Weighted clusters for the spin-1 bilinear-biquadratic model on an eight-coordinated tetragonal net, J = (1, 1), b = 0.2

Spins 1 sit on an infinite eight-coordinated tetragonal net. Its 3D cell has four sites (A1 to A4), and A1(1,0,0) is A1 shifted by (1,0,0) cells. Each cell's 16 bonds form two symmetry classes:
class 1, J₁ = 1: A1–A1(1,0,0), A1–A1(0,1,0), A2–A2(1,0,0), A2–A2(0,1,0), A3–A3(1,0,0), A3–A3(0,1,0), A4–A4(1,0,0), A4–A4(0,1,0) (making sheets)
class 2, J₂ = 1: A1–A2, A1–A2(−1,0,−1), A1–A3, A1–A3(0,−1,−1), A2–A4, A2–A4(0,−1,1), A3–A4, A3–A4(−1,0,1) (making separate nets)
H = Σ J [Sᵢ·Sⱼ + b (Sᵢ·Sⱼ)²] counts each bond once, with b = 0.2 and ħ = 1. Bound the ground-state energy per site, e.

Bounds are rounded outwards (lower ones down, upper ones up). Gaps and percentages come from the printed numbers.

Let c₁, c₂ be the means of ⟨S·S⟩ over each class and q₁, q₂ those of ⟨(S·S)²⟩ over each class. Then e = 2c₁ + 2c₂ + 0.4 q₁ + 0.4 q₂. One bond has S·S = −2, −1, 1 at total spin 0, 1, 2, with levels −1.2, −0.8, 1.2. Term by term, e ≥ −4 × 1.2 = −4.8000.

Any state bounds e from above. These repeat a unit along the given cell vectors, perhaps with commuting or disjoint gates on top, so that interval arithmetic can evaluate them on the infinite lattice.
optimized unit | repeated by | e ≤
eight unentangled spins | (1,1,0) (1,0,−1) (1,−1,0) | −2.4 + 10⁻⁶
one 8-site cluster | (1,1,0) (1,0,−1) (1,−1,0) | −2.4814
one 8-site cluster joined by two 3-site and one 2-site gate | (1,1,0) (1,0,−1) (1,−1,0) | −2.5160

For Anderson's cluster bound, spread one cell's total couplings, 8 for c₁, 8 for c₂, 1.6 for q₁ and 1.6 for q₂, over the matching terms in a cluster, to make an operator W. Averaged over its symmetry copies, ⟨W⟩ = 4e in the ground state, so e ≥ λ/4 for its lowest eigenvalue λ. The weights can be tuned, and other terms added with weights that cancel over equivalent places, since neither changes that average. These are five of 36 clusters tried with tuned weights, each the best trade-off of bound and simplicity in its size range, except IV, picked as a weaker contrast:
I, A1 with four of its eight neighbours: A1, A2(−1,0,−1), A2, A3(0,−1,−1), A1(−1,0,0)
II, a class-1 square with two of its 24 neighbours: A1, A1(1,0,0), A1(1,1,0), A1(0,1,0), A2(0,0,−1), A3(1,0,0)
III, A1 with seven of its eight neighbours: A1, A2(−1,0,−1), A2, A3(0,−1,−1), A3, A1(−1,0,0), A1(0,−1,0), A1(0,1,0)
IV, a square with four of its 24 neighbours: A1, A2, A2(1,0,0), A1(1,0,0), A4, A3(1,0,0), A3, A4(1,0,0)
V, A1 with its eight neighbours: A1, A2, A3, A2(−1,0,−1), A3(0,−1,−1), A1(1,0,0), A1(−1,0,0), A1(0,1,0), A1(0,−1,0)

The table has certified lower bounds on e, with the number of free weights in brackets. The gap is from a row's best bound to the best trial state's energy, relative to 3.5827, that state's depth below the infinite-temperature energy 16/15.
cluster | sites | bonds by class | equal weights | tuned weights | added pair terms | added four-site terms | gap | seconds
I | 5 | 1+3 | −3.3642 | −3.3642 (4) | none free | none free | 24% | <0.1
II | 6 | 4+2 | −3.3684 | −3.1970 (2) | none free | none free | 19% | 0.1
III | 8 | 3+4 | −2.8717 | −2.8717 (10) | −2.8717 (34) | −2.8717 (139) | 9.9% | 0.7
IV | 8 | 4+8 | −3.4157 | −3.4157 (4) | none free | −3.4157 (5) | 25% | 0.3
V | 9 | 4+4 | −2.8060 | none free | −2.8060 (2) | not run | 8.1% | 0.4
The 6 sites of II beat the 8 of IV by 0.2187.

Number the sites of V from 1 to 9. Equal weights put 2 for c₁ on 1–6, 1–7, 1–8, 1–9; 2 for c₂ on 1–2, 1–3, 1–4, 1–5; 0.4 for q₁ on 1–6, 1–7, 1–8, 1–9; 0.4 for q₂ on 1–2, 1–3, 1–4, 1–5. For total Sᶻ = 5, 6, 7, 8, 9, W's lowest levels are −11.2239, −11.2239, −11.2239, 1.2000, 19.2000, and no other sector goes below the least of them. Interval Cholesky factorization proves W ≥ −11.2239, so e ≥ −2.8060.

So −2.8060 ≤ e ≤ −2.5160, which is 0.1160 to 0.4060 below the unentangled state's −2.4.
uncertified mean | optimum of cluster V | best trial state | difference × coefficient in e
c₁ | −1.1215 | −1.0131 | 0.2168
c₂ | −1.1215 | −1.0568 | 0.1294
q₁ | 2.0999 | 2.0096 | −0.0361
q₂ | 2.0999 | 2.0497 | −0.0201
The last column adds up to 0.2900, which is cluster V's gap.

Retuning cluster III, without added terms, at other values of b gives these bounds, beside its uncertified means:
b | e ≥ | c₁ | c₂ | q₁ | q₂
−0.4 | −8.0808 | −1.18 | −1.09 | 2.27 | 2.15
−0.2 | −6.3221 | −1.19 | −1.10 | 2.24 | 2.13
0 | −4.5832 | −1.19 | −1.10 | 2.21 | 2.11
0.4 | −1.1985 | −1.16 | −1.09 | 2.09 | 2.04
0.6 | 0.4209 | −1.11 | −1.06 | 1.99 | 1.97
1 | 2.7482 | −0.69 | −0.41 | 1.17 | 1.31
Used as a trial state at another b, the original ground state has energy e + (2q₁ + 2q₂)(b − 0.2), which can't be below that row's bound. Since e ≤ −2.5160, b = 0.6 gives 2q₁ + 2q₂ ≥ (0.4209 + 2.5160)/0.4 ≥ 7.342 and b = −0.4 gives 2q₁ + 2q₂ ≤ (−8.0808 + 2.5160)/(−0.6) ≤ 9.275.